Temple and Lehmann bounds for the exponential-cosine screened Coulomb potential in two dimensions, |m| = 1

In the continuum in two dimensions, H = −½∇² + V(r) in atomic units, with V(r) = −e^(−0.05r) cos(0.05r)/r. Bound the lowest level E with |m| = 1, using N-term polynomials in r times r^(3/2) e^(−0.7r) or in r² times r^(3/2) e^(−0.1r²) as reduced radial functions. Errors are relative to the binding energy.

Bounds are rounded outwards (lower ones down, upper ones up), and Temple's parameter ρ is rounded down. Errors and the gap come from the printed numbers; errors marked "under" are worst cases, rounded up.

Temple's bound, E ≥ ⟨H⟩ − σ²/(ρ − ⟨H⟩) with σ² = ⟨H²⟩ − ⟨H⟩², follows from (H − E)(H − ρ) ≥ 0. It needs a ρ above ⟨H⟩ and no higher than the rest of this sector's spectrum. Interval arithmetic shows V + 0.375/r² ≥ 0.06036 + 0.001305375/sinh²(0.059r) − 0.060475 coth(0.059r). That Eckart potential, a constant plus ½[s(s − 1)α²/sinh²(αr) − bα coth(αr)] with α = 0.059, s = 1.5 and b = 2.05, adds ½[−b²/(2n + 2s)² − α²(n + s)²] to that constant for n nodes. It therefore has its second level at 0.06036 + ½[−(2.05/5)² − 0.1475²] ≈ −0.0346, so take ρ = −0.035. For reference, node counting gives −0.172642068 < E < −0.172642066. The tables give the N-term Ritz upper bound, that state's variance and Temple bound, and Lehmann's lower bound. Brackets give errors from the middle of the node count's interval.

For u = r^(3/2) e^(−0.7r), Hu/u = 1.05/r − 0.245 − cos(0.05r)e^(−0.05r)/r. ⟨1/r⟩ = 7/15 ≈ 0.46666667 and ⟨cos(0.05r)e^(−0.05r)/r⟩ = 466792816/1119276915 ≈ 0.41704855, so ⟨H⟩ ≈ −0.17204855. The square is 1.1025/r² − 0.5145/r + 0.060025 − 2.1 cos(0.05r)e^(−0.05r)/r² + 0.49 cos(0.05r)e^(−0.05r)/r + cos²(0.05r)e^(−0.1r)/r², so ⟨H²⟩ ≈ 0.36015000 − 0.24010000 + 0.06002500 − 0.63722863 + 0.20435379 + 0.28267984 ≈ 0.02988000 and σ² ≈ 0.00027930. Temple subtracts 0.00027930/0.13705 ≈ 0.002038.
With u normalized and ru added, the matrices of 1, H and H² are S ≈ [[1, 2.85714], [2.85714, 10.2041]], H ≈ [[−0.172049, −0.50875], [−0.50875, −1.35483]] and G ≈ [[0.02988, 0.0826291], [0.0826291, 0.386618]]. From the unrounded entries, Ritz's equation is λ² + 0.0996094917λ − 0.0126077089 ≈ 0. Lehmann's bound, the best Temple bound in the span, is the root below ρ of det(G − ρH − λ(H − ρS)), here λ² − 0.570019213λ − 0.128216194 ≈ 0.
N | Ritz | its σ² | its Temple bound | Lehmann
1 | −0.17204 (0.35%) | 0.000279 | −0.1741 (0.84%) | −0.1741 (0.84%)
2 | −0.1726388 (0.0019%) | 2.52×10⁻⁶ | −0.172658 (0.0092%) | −0.1726439 (0.0011%)
3 | −0.172642019 (0.000028%) | 6.31×10⁻⁸ | −0.17264248 (0.00024%) | −0.172642096 (0.000017%)
4 | −0.1726420667 (under 8×10⁻⁷%) | 3.33×10⁻¹⁰ | −0.1726420692 (under 2×10⁻⁶%) | −0.1726420671 (under 7×10⁻⁷%)
At N = 4, the Ritz state's innermost 1% of probability carries 73% of σ², and its outermost 1% carries 6%.

For u = r^(3/2) e^(−0.1r²), Hu/u = 0.4 − 0.02r² − cos(0.05r)e^(−0.05r)/r. ⟨r²⟩ = 10 and ⟨cos(0.05r)e^(−0.05r)/r⟩ ≈ 0.3467123, so ⟨H⟩ ≈ −0.1467123. The square is 0.16 − 0.016r² + 0.0004r⁴ − 0.8 cos(0.05r)e^(−0.05r)/r + 0.04r cos(0.05r)e^(−0.05r) + cos²(0.05r)e^(−0.1r)/r², so ⟨H²⟩ ≈ 0.1600000 − 0.1600000 + 0.0600000 − 0.2773698 + 0.0991240 + 0.1630566 ≈ 0.0448108 and σ² ≈ 0.0232863. Temple subtracts 0.0232863/0.111712 ≈ 0.2084.
Adding r²u gives S ≈ [[1, 10], [10, 150]], H ≈ [[−0.146712, −1.4781], [−1.4781, −9.76673]] and G ≈ [[0.0448108, 0.333791], [0.333791, 5.01319]]. From the unrounded entries, Ritz's equation is λ² + 0.0442317λ − 0.0150376 ≈ 0. Lehmann's is λ² − 0.0842103λ − 0.137734 ≈ 0.
N | Ritz | its σ² | its Temple bound | Lehmann
1 | −0.146 (15%) | 0.0233 | −0.356 (106%) | −0.356 (106%)
2 | −0.146 (15%) | 0.02308 | −0.354 (105%) | −0.332 (92%)
3 | −0.1628 (5.7%) | 0.0187 | −0.310 (80%) | −0.259 (50%)
4 | −0.1634 (5.4%) | 0.0191 | −0.313 (81%) | −0.254 (47%)
6 | −0.1676 (2.9%) | 0.0171 | −0.297 (72%) | −0.228 (32%)
8 | −0.1694 (1.9%) | 0.0154 | −0.284 (65%) | −0.213 (23%)
At N = 8 (1.2 s), the Ritz state's innermost 1% of probability carries 75% of σ², and its outermost 1% carries 2%.

With ρ = −0.035, the tables give at best −0.1726420671 ≤ E ≤ −0.1726420667, a gap of 2.3×10⁻⁷%.